Grand potential of free fermions on the cubic net of linked octahedra with two types of bond at T = 1

The infinite cubic net of linked octahedra has sites A to F in each cell (r₁,r₂,r₃). With a bare letter meaning cell 0, the bonds of type 1 are the translates of A–B, A–C, A–D, A–E, B–C, B–D, B–F, C–E, C–F, D–E, D–F and E–F; those of type 2 are the translates of A–F(0,0,−1), B–E(0,−1,0) and C–D(−1,0,0). Spinless fermions hop with the one-particle matrix h, whose elements are −1 on type 1 and −2 on type 2, at zero chemical potential. With Boltzmann's constant 1, bound W = −T ln 2 − Ω, where Ω is the grand potential per site.

Bounds are rounded outwards (lower ones down, upper ones up), and the gaps between them come from the printed numbers.

Over h's eigenvalues ε, Ω = ⟨ε⟩/2 − T⟨ln 2cosh(ε/2T)⟩. So W is the mean of g(x) = ln cosh((1/2)√x) over the spectrum of x = h². As a sum of T ln(1 + x/ν²) over Matsubara frequencies ν, g has derivatives of alternating sign. The largest absolute row sum of h is 6, so x ≤ 36.

Summing the squares in a row of hᵏ gives the diagonal of h²ᵏ.
h²: 2² + 4×1² = 8; h⁴: 8² + 4² + 12×2² = 128; h⁶: 24² + 4×20² + 4×8² + 12×4² + 16×2² = 2688; h⁸: 128² + 96² + 4×64² + 8×48² + 32² + 3×16² + 32×8² + 24×4² = 64640.

For k = 0, 1, …, the moments mₖ = ⟨xᵏ⟩ begin 1, 8, 128, 2688, 64640, 1685248, 46341120, 1323016192. The means of (36 − x)xᵏ begin 28, 160, 1920, 32128, 641792, 14327808.

A Gauss, Radau or Lobatto rule replaces the spectrum by a few weighted nodes with the same moments up to order K, fixing none, one or both ends of x's range as nodes. The others are the roots of a polynomial that is orthogonal under the weight which vanishes at those ends. The rule integrates a Hermite interpolant of g, whose remainder has one sign, so rules with a node at 0 give lower bounds and the others upper bounds.
K = 1: Lobatto gives (7/9) g(0) + (2/9) g(36), so W ≥ 0.513.
   Gauss gives g(8), so W ≤ 0.779.
K = 2: Radau gives (1/2) g(0) + (1/2) g(16), so W ≥ 0.662.
   Radau gives (49/53) g(40/7) + (4/53) g(36) ≈ 0.5452 + 0.1743, so W ≤ 0.720.
K = 3: Lobatto gives (11/27) g(0) + (5/9) g(12) + (1/27) g(36) ≈ 0 + 0.5943 + 0.0855, so W ≥ 0.679.
   Gauss, from the roots of x² − 26x + 80, gives 0.7650 g(13 − √89) + 0.2350 g(13 + √89) ≈ 0.300 + 0.396, so W ≤ 0.696.
K = 4: Radau, from the roots of 5x² − 169x + 1024, gives (39/128) g(0) + 0.55628 g(7.9106) + 0.13903 g(25.889) ≈ 0 + 0.4291 + 0.2582, so W ≥ 0.6873.
   Radau, from the roots of 55x² − 1157x + 2840, gives 0.6862 g(2.837) + 0.2946 g(18.20) + (156/8117) g(36) ≈ 0.2191 + 0.4283 + 0.0444, so W ≤ 0.6918.
K = 5: Lobatto, from the roots of 355x² − 10010x + 48836, gives 0.2545 g(0) + 0.54393 g(6.2753) + 0.189684 g(21.9219) + 0.01190 g(36) ≈ 0 + 0.34697 + 0.31433 + 0.02748, so W ≥ 0.6887.
   Gauss, from the roots of x³ − 44x² + 470x − 816, gives 0.58771 g(2.1464) + 0.330445 g(13.3264) + 0.081848 g(28.527) ≈ 0.14532 + 0.38258 + 0.16224, so W ≤ 0.6902.
K = 6: Radau, from the roots of 1989x³ − 102266x² + 1433380x − 4643824, gives 0.1982 g(0) + 0.51122 g(4.6335) + 0.233907 g(16.8142) + 0.0566705 g(29.9682) ≈ 0 + 0.252057 + 0.321280 + 0.116072, so W ≥ 0.68940.
   Radau, from the roots of 27963x³ − 1068122x² + 9729460x − 14439808, gives 0.5342983 g(1.836655) + 0.34140757 g(11.153898) + 0.1171085 g(25.20714) + 0.00718567 g(36) ≈ 0.114288 + 0.345353 + 0.213579 + 0.016594, so W ≤ 0.68982.

Gaps are relative to the last row's midpoint, W ≈ 0.690, and some odd K are skipped.
K | W ≥ | W ≤ | gap/W
6 | 0.68940 | 0.68982 | 0.061%
7 | 0.68954 | 0.68968 | 0.020%
8 | 0.689589 | 0.689633 | 0.0064%
10 | 0.6896050 | 0.6896097 | 0.00068%
12 | 0.68960701 | 0.68960754 | 7.7×10⁻⁵%
These rules and 14 exact moments took 1 s. The high-temperature series begins 1 − 2/3 + 14/15 − 1717/1008 ≈ −0.4367, with growing terms from the second on. At K = 8, knowing only x ≤ 72 gives W ≤ 0.689655, and having no ceiling W ≤ 0.689676, which multiply the gap by 1.5 and 2.0.

Now reverse the hopping's sign on the D–E bonds.
At A and F, h²: 2² + 4×1² = 8; h⁴: 8² + 4² + 10×2² = 120; h⁶: 24² + 4×18² + 2×8² + 10×4² + 16×2² = 2224.
At B and C, h²: 2² + 4×1² = 8; h⁴: 8² + 13×2² = 116; h⁶: 24² + 3×18² + 14² + 8² + 13×4² + 16×2² = 2080.
At D and E, h²: 2² + 4×1² = 8; h⁴: 8² + 11×2² = 108; h⁶: 24² + 2×18² + 14² + 10² + 13×4² + 16×2² = 1792.
The moments become 1, 8, 344/3, 2032, 120224/3, 2536384/3, …, first differing at m₂. With the same K for both models, it takes K = 4 to prove that this lowers Ω, by W ≥ 0.7006 against the old bound, W ≤ 0.6918.